LiB⁷⁺ at a bond length of 0.2: finding a lower bound with a short, complete proof

An electron moves around two fixed nuclei on the z axis: A, of charge 5, at z = −0.1, and B, of charge 3, at z = 0.1. The boron nucleus is A, not B. The electron's distances are a from A and b from B. E is the ground-state energy. In atomic units, without the constant Coulomb energy between A and B,
  H = −∇²/2 + V, with V = −5/a − 3/b.
A large variational calculation gives a computed E, which guides the searches but is not used in the proofs. The task is to prove a lower bound without a basis set, and to find an upper bound.

Use the prolate spheroidal coordinates λ = 5(a + b) and μ = 5(a − b), and let p = λ² − μ², so that λ ≥ 1, −1 ≤ μ ≤ 1 and V = 20μ/p − 80λ/p. The lowest state is unique and has no nodes, so it is a function of λ and μ. With Δ = ∇²,
  |∇λ|² = 100(λ² − 1)/p, |∇μ|² = 100(1 − μ²)/p, ∇λ·∇μ = 0, Δλ = 200λ/p, Δμ = −200μ/p.

The local energy of φ = exp(−S) is
  W = Hφ/φ = V + ΔS/2 − |∇S|²/2.
For any state ψ of this form, integration by parts gives ⟨ψ|H − W|ψ⟩ = ∫|∇ψ − ψ∇φ/φ|²/2 ≥ 0, so E ≥ inf W (Barta's inequality). Here S must be finite inside the region. It may have cusps, but no kink across a surface, which would add a delta function to W. To be checked by hand, the proof must be short, so allow at most 15 terms in the numerator of W minus a constant, as one fraction in λ and μ. Limits are for ε → 0⁺. Proved bounds are rounded outwards, the window comes from the printed bounds, and its percentage is rounded up.

A beam search adds simple terms to S one at a time, within that limit, with constants sized from the variational calculation. At each step it keeps up to three forms of S, judged by their gap to the computed E and the length of the numerator, and in all it tries about 35. The steps below retrace the winning form, and show in hindsight that all but the last fall short of the final bound. Each new term is compared with others that are picked afterwards, from those that do clearly worse, or from the best few of those that are too long for the search.

Start with S = αλ + βμ, for which
  W = −50α²(λ² − 1)/p − 50β²(1 − μ²)/p + 20(5α − 4)λ/p + 20(1 − 5β)μ/p.
A search over simple configurations finds a few that bound inf W from above.
  At λ = 1, μ = ε − 1 (at A), εW tends to C₁ = 50α + 50β − 50, which must not be negative.
  At λ = 1, μ = 1 − ε (at B), εW tends to C₂ = 50α − 50β − 30, which must not be negative.
  At λ = 3, μ = 1 (on the axis, 0.20 from B), W is W₁ = −50α² + 75α/2 − 25β/2 − 55/2.
So inf W ≤ W₁ + 7C₁/12 + C₂/3 = −50α² + 250α/3 − 200/3 = −575/18 − 25(6α − 5)²/18. Whatever the coefficients, that is at most −31.9.

Some candidates for a term γf, with all the coefficients optimized (computed):
  f | terms in the numerator | best γ | inf W
  ln(λ) | 7 | no gain (meaning under about 1% of what is left to gain)
  ln(3 + μ) | 11 | 1.4 | −26.9
  λ/(5 + λ) | 17 | no gain
  μ²/(0.5 + μ²) | 21 | −0.11 | −29.8
  μ² | 7 | −0.081 | −26.1
The winning form has f = μ², for which Δf = 200(1 − 3μ²)/p, so that S = αλ + βμ + γμ² and
  W = 100γ(1 − μ²)/p − 50α²(λ² − 1)/p + 20(5α − 4)λ/p + 20(1 − 5β)μ/p − 200γμ²/p − 50(1 − μ²)(β + 2γμ)²/p.
A search over simple configurations finds a few that bound inf W from above.
  At λ = 2, μ = −0.5 (0.15 from A), W is W₁ = −40α² − 10β² + 20βγ − 10γ² + 160α/3 + 40β/3 + 20γ/3 − 136/3.
  At λ = 2, μ = 0.75 (0.13 from B), W is W₂ = −480α²/11 − 70β²/11 − 210βγ/11 − 315γ²/22 + 640α/11 − 240β/11 − 20γ − 464/11.
So inf W ≤ 7W₁/10 + 3W₂/10 = −452α²/11 − 98β²/11 + 91βγ/11 − 497γ²/44 + 1808α/33 + 92β/33 − 4γ/3 − 7324/165, which is concave. Whatever the coefficients, that is at most −25.9.

Some candidates for a term δf, with all the coefficients optimized (computed):
  f | terms in the numerator | best δ | inf W
  ln(λ) | 9 | −0.045 | −25.68
  μ/λ | 15 | −0.028 | −26.10
  λ/(3 + λ) | 27 | −0.28 | −25.58
  λμ² | 13 | no gain
  μ⁶ | 13 | −0.0013 | −26.11
  ln(2 + μ) | 13 | −0.099 | −25.98
The winning form has f = ln(λ), for which Δf = 100(1/λ² + 1)/p, so that S = αλ + βμ + γμ² + δ ln(λ).
The optimum has α ≈ 0.698, β ≈ 0.212, γ ≈ −0.0796 and δ ≈ −0.0452. To leave room to round the coefficients, aim for E ≥ −25.7. No short proof of that is found, so settle for E ≥ −25.8.

Round the coefficients to fractions one at a time, optimizing the rest again. Repeat with larger denominators, and keep the shortest proof found. With S = 0.7λ + 0.2125μ − 0.08μ² − 0.045 ln(λ),
  p(V + 25.8) = 25.8λ² − 80λ + 20μ − 25.8μ²
  pΔS/2 = −2.25/λ² − 2.25 + 70λ − 8 − 21.25μ + 24μ²
  p|∇S|²/2 = 50(0.7 − 0.045/λ)²(λ² − 1) + 50(1 − μ²)(0.2125 − 0.16μ)²
The variables separate, as p(W + 25.8) = F + G with
  F = −2.14875/λ² − 3.15/λ + 22.14875 − 6.85λ + 1.3λ²
  G = −8 − 1.25μ − 1.8μ² − 50(1 − μ²)(0.2125 − 0.16μ)²
Numerically, F is lowest near λ = 1.00, at 11.30, and G near μ = 1.00, at −11.05. As p > 0, it is enough to prove F ≥ 11.2 and G ≥ −11.2.
Clearing the denominators of F,
  N = 800λ²(F − 11.2) = −1719 − 2520λ + 8759λ² − 5480λ³ + 1040λ⁴
Put λ = 1 + w, with w ≥ 0. Then
  N = 80 + 2718w − 1441w² − 1320w³ + 1040w⁴
Rounding each coefficient down gives N ≥ 20Q, where
  Q = 4 + 135w − 75w² − 70w³ + 50w⁴
    Its terms come closest to cancelling near w = 1.5, so try simple squares, including some that are small there, and choose among them by linear programming:
    = 14w(3 − 2w)² + 9w²(10 − 7w)²/10 + 4 + 9w + 3w² + 59w⁴/10
Clearing the denominators of G,
  M = 3200(11.2 + G) = 3015 + 6880μ − 2631μ² − 10880μ³ + 4096μ⁴
Put μ = 2v − 1, with 0 ≤ v ≤ 1. Then
  M = 8480 − 73764v + 218340v² − 218112v³ + 65536v⁴ = 1600(2 − 9v + 7v²)² + 220(1 − v)(3 − 11v)² + 4v²(1 − v)(689 + 3216v) + 100 + 336v + 44v²
In the final forms, every term is a product of squares and of factors that are nonnegative in the allowed ranges, so W ≥ −25.8 everywhere, and E ≥ −25.8.

For an upper bound, try ψ = P exp(−S), with S = αλ and P a polynomial. With the parameters optimized (computed), a constant polynomial gives −24.810.
For one more term in it, 10 candidates are tried. The best, and a few of those that do clearly worse, would give:
  λ: −24.815
  μ²: −24.867
  μ: −25.240
Keep μ.
The other nine are tried for the next term, and are listed in the same way:
  λ³: −25.243
  μ²: −25.320
  λμ: −25.240
  λ²μ²: −25.258
Keep μ².

Take S = 17λ/25 and P = 9 − 2μ + μ². By the variational principle E ≤ ⟨WP² + |∇P|²/2⟩/⟨P²⟩, where ⟨X⟩ is the mean of X with weight exp(−2S). Here
  W = V + ΔS/2 − |∇S|²/2 = 2(289 − 150λ + 250μ − 289λ²)/(25p)
  P² = 81 − 36μ + 22μ² − 4μ³ + μ⁴
  |∇P|²/2 = 200(1 − 2μ + 2μ³ − μ⁴)/p
The volume element is proportional to λ² − μ², with μ from −1 to 1 and λ from 1 to ∞. Every integrand is then a polynomial times exp(−kλ), and the integrals Aₙ of λⁿ exp(−kλ) obey Aₙ = A₀ + nAₙ₋₁/k.
With the exact means, ⟨P²⟩ ≈ 87.9021 and ⟨WP² + |∇P|²/2⟩ ≈ −2225.54, which proves E ≤ −25.318.

Together, −25.8 ≤ E ≤ −25.318, a window of 0.482. The continuum starts at 0, so the state is bound, and the window is at most 2.0% of its binding energy.